Extended Bose–Hubbard model on the Union Jack lattice at filling 1

Each site of the infinite Union Jack lattice (a square lattice of A sites, with a B site in every square joined to its corners) holds any number of bosons, n = b†b. An A site (1/2 of all) has 4 square bonds and 4 diagonal bonds, and a B site has 4 diagonal bonds.
H = −Σ_square K_ij − 2 Σ_diagonal K_ij + 4 Σ_square n_i n_j + 8 Σ_diagonal n_i n_j + Σ u_i, with K_ij = b_i†b_j + h.c. and u = 30n(n − 1).
Bound e, the lowest energy per site at mean density ⟨n⟩ = 1.

Bounds and percentage ranges are rounded outwards (lower ends down, upper ends up). Gaps and other percentages come from the printed numbers.

Anderson's bound writes H as a sum of overlapping cluster Hamiltonians h, each at least its lowest level. A chemical potential handles the density: replacing u by v = u − 41.3n shifts e by −41.3. Each h conserves N = Σ n, so small N can be diagonalized (levels at or near the minimum are rounded down, to certified floors). For the tail of large N, h is bounded by a sum of one-site floors, since ±K_ij ≤ n_i + n_j, and n_i n_j ≥ 0.
A square bond has h = −K₁₂ + 4n₁n₂ + (1/12)(v₁ + v₂). On |1, 1⟩, |2, 0⟩ (symmetrized) it is [−173/60, −2; −2, −113/60]. For N = 0…4 the lowest levels are 0, −4.442, −4.4449, 0.029, 8.986. For whole n the floor is 2.5n² − (833/120)n ≥ 5n − 833/60 on each end, so h ≥ 5N − 833/30, which is at least −2.7667 from N = 5 on.
A diagonal bond, from A to B, has h = −2K₁₂ + 8n₁n₂ + (1/6)v₁ + ¼v₂. On |0, 2⟩, |1, 1⟩, |2, 0⟩ it is [−5.65, −2√2, 0; −2√2, −221/24, −2√2; 0, −2√2, −113/30]. For N = 0…4 the lowest levels are 0, −11.243, −11.581, −2.301, 16.521. For whole n the floor is 5n² − (833/60)n ≥ 10n − 833/30 on A and 7.5n² − 19.825n ≥ 10n − 29.65 on B, so h ≥ 10N − 689/12, which is at least −7.4167 from N = 5 on.
So e ≥ 41.3 − 4.4449 + 2 × (−11.581) ≥ 13.693.

For the star of bonds around an A site, let h be 0.43u − 25.5n at the centre, plus the mean of 0.19u − 8.7n − 2K + 8n n_centre over its 4 square neighbours, plus the mean of 0.23u − 14.7n − 2.72K + 9.6n n_centre over its 4 diagonal neighbours. For N = 0…12 the lowest levels are 0, −25.627, −28.494, −29.811, −30.862, −31.71, −32.155, −32.427, −32.578, −32.5828, −31.523, −30.187, −28.72, and none is below −27.197 from there to N = 27. For whole n the floor is 12.9n² − 43.12n ≥ 6n − 46.64 on the centre, 1.425n² − 4.1n ≥ 6n − 17.6 on each of 4 tips and 1.725n² − 6.08n ≥ 6n − 20.72 on each of 4 tips, so h ≥ 6N − 199.92, which is at least −31.92 from N = 28 on.
For the star of bonds around a B site, let h be 0.77u − 44.8n at the centre, plus the mean of 0.38u − 25.3n − 5.28K + 22.4n n_centre over its 4 diagonal neighbours. For N = 0…7 the lowest levels are 0, −44.98, −48.587, −49.089, −49.3297, −49.304, −45.919, −41.75, and none is below −37.175 from there to N = 16. For whole n the floor is 23.1n² − 73.18n ≥ 9.6n − 73.16 on the centre and 2.85n² − 10.495n ≥ 9.6n − 34.78 on each of 4 tips, so h ≥ 9.6N − 212.28, which is at least −49.08 from N = 17 on.
The stars add up to H with u replaced by u − 59.5n, so e ≥ 59.5 + 1/2 × (−32.5828) + 1/2 × (−49.3297) ≥ 18.543.

Trial states bound e from above. The best Gutzwiller product of one-site states that was found has probabilities P(0), P(1), … ≈ 0.031, 0.955, 0.014, <0.001, … with |⟨b⟩| = 0.34 on A, and 0.005, 0.972, 0.023, <0.001, … with |⟨b⟩| = 0.28 on B. From its unrounded amplitudes, on-site energy 1.1044, neighbours' interaction 19.8579 and hopping −0.9939 give e ≤ 19.969. Products of clusters of 2 sites, holding 1/4 of the diagonal bonds, give 19.813. Those of 3 sites, holding 1/6 of the square bonds and 1/3 of the diagonal bonds, give 19.741. Those of 4 sites, holding 1/4 of the square bonds and 1/2 of the diagonal bonds, give 19.605. A pair gas starts from n = 1 everywhere, with energy 20. Exciting a bond to (|2, 0⟩ + |0, 2⟩)/√2 costs Δ = 56 and 52, with matrix element τ = 2 and 4 on square and diagonal bonds. Let ψ be the square root of a distribution that excites disjoint bonds with weight y² each, y = 0.034 and 0.074. As ψ ≥ 0 and no off-diagonal element of H is positive, other hops can be dropped, and a bond that is excited with probability w adds at most w(Δ − 2τ/y). The monomer–dimer recursion gives w ≥ 0.001099 and 0.005252. With 1 and 2 bonds per site that adds at most −0.657, so e ≤ 19.343.

In the table, a cluster's bonds first have equal weights within a class, each with its share of its ends. Then each u, n, K_ij and n_i n_j gets its own weight. The chemical potential is optimized for every entry. Sectors up to the listed N (lower for a row's smaller clusters) are certified one by one, on symmetric states, which hold the lowest level by Perron–Frobenius. An asterisk means that the tail's floor is reached, so a higher N could do better. Gaps from the reweighted bounds to 19.343 are relative to T = 1.26, the size of the retained hopping energy in the pair gas.
clusters | sites | N ≤ | states in the largest sector | e ≥ (equal) | e ≥ (reweighted) | gap | seconds
bonds | 2, 2 | 24 | 25 | 13.693 | 13.772 | 442% | 0.2
triangles | 3 | 8 | 25 | 16.939 | 16.939 | 191% | 0.08
two triangles on one bond | 4, 4 | 16 | 525 | 17.577 | 17.859* | 118% | 3
stars | 9, 5 | 27 | 151832 | 18.195* | 18.559* | 62% | 320

For the stars, leaving the weights of n, of u or of the bonds unoptimized gives 18.451, 18.472 or 18.524. With all weights free, also making equivalent sites agree on every P(n) up to n = 4 gives 18.675. Thus 18.675 ≤ e ≤ 19.343, and the Gutzwiller bound is too high by 49% to 103% of T.

With the hopping scaled by s, using reweighted two triangles on one bond:
s | e ≥ | Gutzwiller e ≤ | its largest |⟨b⟩|
1/4 | 19.893 | 20.000 | 0
1/2 | 19.532 | 20.000 | 0
3/4 | 18.863 | 20.000 | 0
5/4 | 16.542 | 19.368 | 0.62
3/2 | 14.968 | 18.302 | 0.72
2 | 11.296 | 15.453 | 0.80
As e is concave in s, the true hopping energy at s = 1 is at least (11.296 − 19.343)/1 = −8.047 and at most (19.343 − 19.893)/0.75 < −0.733.